Borromean windows of AABB and its parts, in exponential wells

Particles move in the three-dimensional continuum at zero total momentum, with H = Σkᵢpᵢ² + gΣxᵢⱼ v(rᵢⱼ), p = −i∇ and v(r) = −exp(−r). Here k = ħ²/2m is 1 for A and 1 for B, and x is 1 for AA, 1 for AB and 0.8 for BB. Like particles are bosons. For AAB, ABB and AABB, numbered as written, bound the critical g above which H has negative spectrum. Which can be bound while none of their parts is?

Bounds are rounded outwards (lower ones down, upper ones up), which can only narrow a proved window. The table's ratios come from the printed bounds, and are also rounded outwards.

Counting nodes at zero energy shows that p² + gv first binds at g₀ ∈ [1.4457, 1.4458]. So a pair binds at g₀(kᵢ + kⱼ)/x, which is in [2.891, 2.892] for AA, [2.891, 2.892] for AB and [3.614, 3.615] for BB.
If the kinetic energy T is at least Σaᵢⱼpᵢⱼ², with each pᵢⱼ conjugate to rᵢⱼ, then H ≥ 0 for g ≤ g₀ min(a/x). The naive shares (kᵢ + kⱼ)/(number of bodies − 1) drop each pair's overall motion, and Hall and Post's (kᵢ + kⱼ)(mᵢ + mⱼ)/Σm do not. Better still, take a simplex with squared edges Dᵢⱼ, put (Dⱼₗ − Dᵢₗ)/2Dᵢⱼ of each spectator's pₗ into pᵢⱼ, match T whenever pᵢ = −pⱼ and the rest vanish, and tune D until a is nearly proportional to x. Shares and their equations are exact rationals, used unrounded, and decimals of a/x are rounded down. In the other direction, a trial state has negative energy above g = ⟨T⟩/⟨−Σxv⟩.

AAB. For AA and AB, the naive a/x = (1, 1) gives 1.445, and Hall and Post's (4/3, 4/3) gives 1.927. Edges D₁₂ = 1 and D₁₃ = 1 give p₁₂ = (p₁ − p₂)/2 and p₁₃ = (p₁ − p₃)/2. Matching needs
a₁₂ + (1/2) a₁₃ = 2
(1/4) a₁₂ + (5/4) a₁₃ = 2
so T = (4/3) p₁₂² + (4/3) (p₁₃² + p₂₃²). Now a/x ≥ (4/3, 4/3), and nothing binds up to 1.927. A Gaussian with ⟨r²⟩ ≈ (15.1, 15.1) has ⟨T⟩ ≤ 0.5974 and ⟨Σxv⟩ ≤ −0.2050, so its energy is negative from g = 2.915.

ABB. For AB and BB, the naive a/x = (1, 5/4) gives 1.445, and Hall and Post's (4/3, 5/3) gives 1.927. Edges D₁₂ = 21 and D₂₃ = 23 give p₁₂ = (p₁ − p₂)/2 + (1/21)p₃ and p₂₃ = (p₂ − p₃)/2. Matching needs
1.2046 a₁₂ + (1/4) a₂₃ ≈ 2
0.5998 a₁₂ + a₂₃ ≈ 2
so T ≈ 1.422 (p₁₂² + p₁₃²) + 1.147 p₂₃². Now a/x ≥ (1.422, 1.433), and nothing binds up to 2.055. A Gaussian with ⟨r²⟩ ≈ (14.7, 16.1) has ⟨T⟩ ≤ 0.5955 and ⟨Σxv⟩ ≤ −0.1911, so its energy is negative from g = 3.117.

AABB. For AA, AB and BB, the naive a/x = (2/3, 2/3, 5/6) gives 0.963, and Hall and Post's (1, 1, 5/4) gives 1.445. Edges D₁₂ = 30, D₁₃ = 31 and D₃₄ = 33 give p₁₂ = (p₁ − p₂)/2, p₁₃ = (p₁ − p₃)/2 + (1/62)p₂ + (1/31)p₄ and p₃₄ = (p₃ − p₄)/2. Matching needs
a₁₂ + 0.9365 a₁₃ ≈ 2
(1/4) a₁₂ + 1.4854 a₁₃ + (1/4) a₃₄ ≈ 2
1.1332 a₁₃ + a₃₄ ≈ 2
so T ≈ 1.033 p₁₂² + 1.033 (p₁₃² + p₁₄² + p₂₃² + p₂₄²) + 0.8293 p₃₄². Now a/x ≥ (1.032, 1.033, 1.036), and nothing binds up to 1.491. A Gaussian with ⟨r²⟩ ≈ (14.6, 15.0, 15.9) has ⟨T⟩ ≤ 0.8949 and ⟨Σxv⟩ ≤ −0.3961, so its energy is negative from g = 2.260.

Sums of correlated Gaussians (their number and time in brackets) give upper bounds. The last column is the critical g relative to the g at which one of the cluster's pairs first binds, so it is at most 1.
cluster | critical g ≥ | ≤, small basis | ≤, large basis | ratio
AAB | 1.927 | 2.332 (8, 0.2 s) | 2.312 (32, 2.2 s) | [0.666, 0.800]
ABB | 2.055 | 2.486 (8, 0.2 s) | 2.464 (32, 1.9 s) | [0.710, 0.853]
AABB | 1.491 | 1.920 (10, 0.7 s) | 1.909 (48, 16 s) | [0.515, 0.661]
AAB is bound with no bound part for 2.312 < g ≤ 2.891. ABB is bound with no bound part for 2.464 < g ≤ 2.891. AABB is bound with no bound part for 1.909 < g ≤ 1.927.